An electron in a layer with an electric field, a magnetic field and a Robin wall: Temple and Lehmann bounds

In effective atomic units, H = −½ d²/dz² + 0.02z + 0.005(z − 3)² acts in the 1D continuum region 0 < z < 6, with ∂ψ/∂z = 0.25ψ at z = 0 and ψ = 0 at z = 6. The electric force is 0.02, towards the left wall. A magnetic field B = 0.1 lies in the plane of the walls, and the momentum along them centres its parabola at z = 3. Enclose E, the second level.

Bounds, including intermediate ones, are rounded outwards (lower ones down, upper ones up). Gaps and percentages come from the printed numbers.

If E < ρ ≤ E₃, the third level, then (H − E)(H − ρ) ≥ 0. That gives Temple's E ≥ ⟨H⟩ − variance/(ρ − ⟨H⟩) whenever ⟨H⟩ < ρ. Since 0.045 − 0.01z + 0.005z² ≥ 0.04, and the third level without it is at least 0.8974, E₃ ≥ 0.9374. Rounding down, take ρ = 0.93.

Put z = 6x and write ψ = f(x). On 0 < x < 1,
  Hf = [−25f″ + (81 − 108x + 324x²)f]/1800.
The measure is dx, and f needs f′(0) = (3/2)f(0) and f(1) = 0. The first three basis functions are
  f₁ = 2 + 3x − 5x²,  Hf₁ = 103/450 + (3/200)x − (9/200)x² + (21/25)x³ − (9/10)x⁴
  f₂ = x² − x³,  Hf₂ = −1/36 + (1/12)x + (9/200)x² − (21/200)x³ + (6/25)x⁴ − (9/50)x⁵
  f₃ = x³ − x⁴,  Hf₃ = −(1/12)x + (1/6)x² + (9/200)x³ − (21/200)x⁴ + (6/25)x⁵ − (9/50)x⁶
i, j | ⟨fᵢ, fⱼ⟩ | ⟨fᵢ, Hfⱼ⟩ | ⟨Hfᵢ, Hfⱼ⟩
1, 1 | 23/6 | 177277/378000 | 14547871/226800000
1, 2 | 3/20 | 16823/756000 | 483097/90720000
2, 2 | 1/105 | 997/378000 | 54517/44550000
1, 3 | 17/210 | 337/25200 | 315367/71280000
2, 3 | 1/168 | 967/504000 | ≈0.00114014480
3, 3 | 1/252 | 1447/924000 | 3860107/3088800000

The 2×2 secular equation ε² − 0.564067ε + 0.0529559 ≈ 0 has roots 0.11898 and 0.44509 (rounded up), so E ≤ 0.44509. Lehmann's vector, which maximizes the Temple bound, is near
  f = f₁ − 26f₂ = 2 + 3x − 31x² + 26x³,
  Hf = 214/225 − (1291/600)x − (243/200)x² + (357/100)x³ − (357/50)x⁴ + (117/25)x⁵,
with ⟨H⟩ = 413851/934200 ≈ 0.443 and variance 0.05238. Subtracting 0.05238/0.487 ≈ 0.108 gives E ≥ 0.335.
The 3×3 secular equation ε³ − 1.636897ε² + 0.6438658ε − 0.05508831 ≈ 0 has roots 0.11888, 0.42333 and 1.0948 (rounded up), so E ≤ 0.42333. Lehmann's vector is near
  f = f₁ − 40f₂ + 25f₃ = 2 + 3x − 45x² + 65x³ − 25x⁴,
  Hf = 67/50 − (3241/600)x + (1393/600)x² + (1233/200)x³ − (105/8)x⁴ + (66/5)x⁵ − (9/2)x⁶,
with ⟨H⟩ ≈ 0.4243 and variance 0.007676. Subtracting 0.007676/0.5057 ≈ 0.0152 gives E ≥ 0.4091.

More polynomials close the gap, which is given relative to Δ = E₃ − E ≈ 0.552:
functions | Ritz upper | Temple with Ritz's vector | Lehmann lower | gap/Δ | seconds
2 | 0.45 | 0.33 | 0.33 | 0.22 | 0.003
3 | 0.424 | 0.406 | 0.409 | 0.027 | 0.004
4 | 0.4192 | 0.4132 | 0.4174 | 0.0033 | 0.005
5 | 0.41870 | 0.41849 | 0.41858 | 2.2e-4 | 0.006
7 | 0.41867762 | 0.41867712 | 0.41867728 | 6.2e-7 | 0.01
9 | 0.41867759077 | 0.41867759035 | 0.41867759049 | 5.1e-10 | 0.02

The lower bound that each floor gives, with three functions (the last is min Hψ/ψ for a polynomial with two nodes):
floor | ρ | Lehmann
potential's minimum | 0.9374 | 0.4100
local energy | 0.971 | 0.4109
At ρ = 0.93, raising the lower bound from 0.409 to 0.41867759049 closes 65% of the 3-function gap.

Local-energy bounds on the same level as the outer wall moves:
outer wall's z | lower | upper
4.2 | 0.73886 | 0.73887
5.4 | 0.48837 | 0.48838
6 | 0.41867 | 0.41868
7.8 | 0.31110 | 0.31111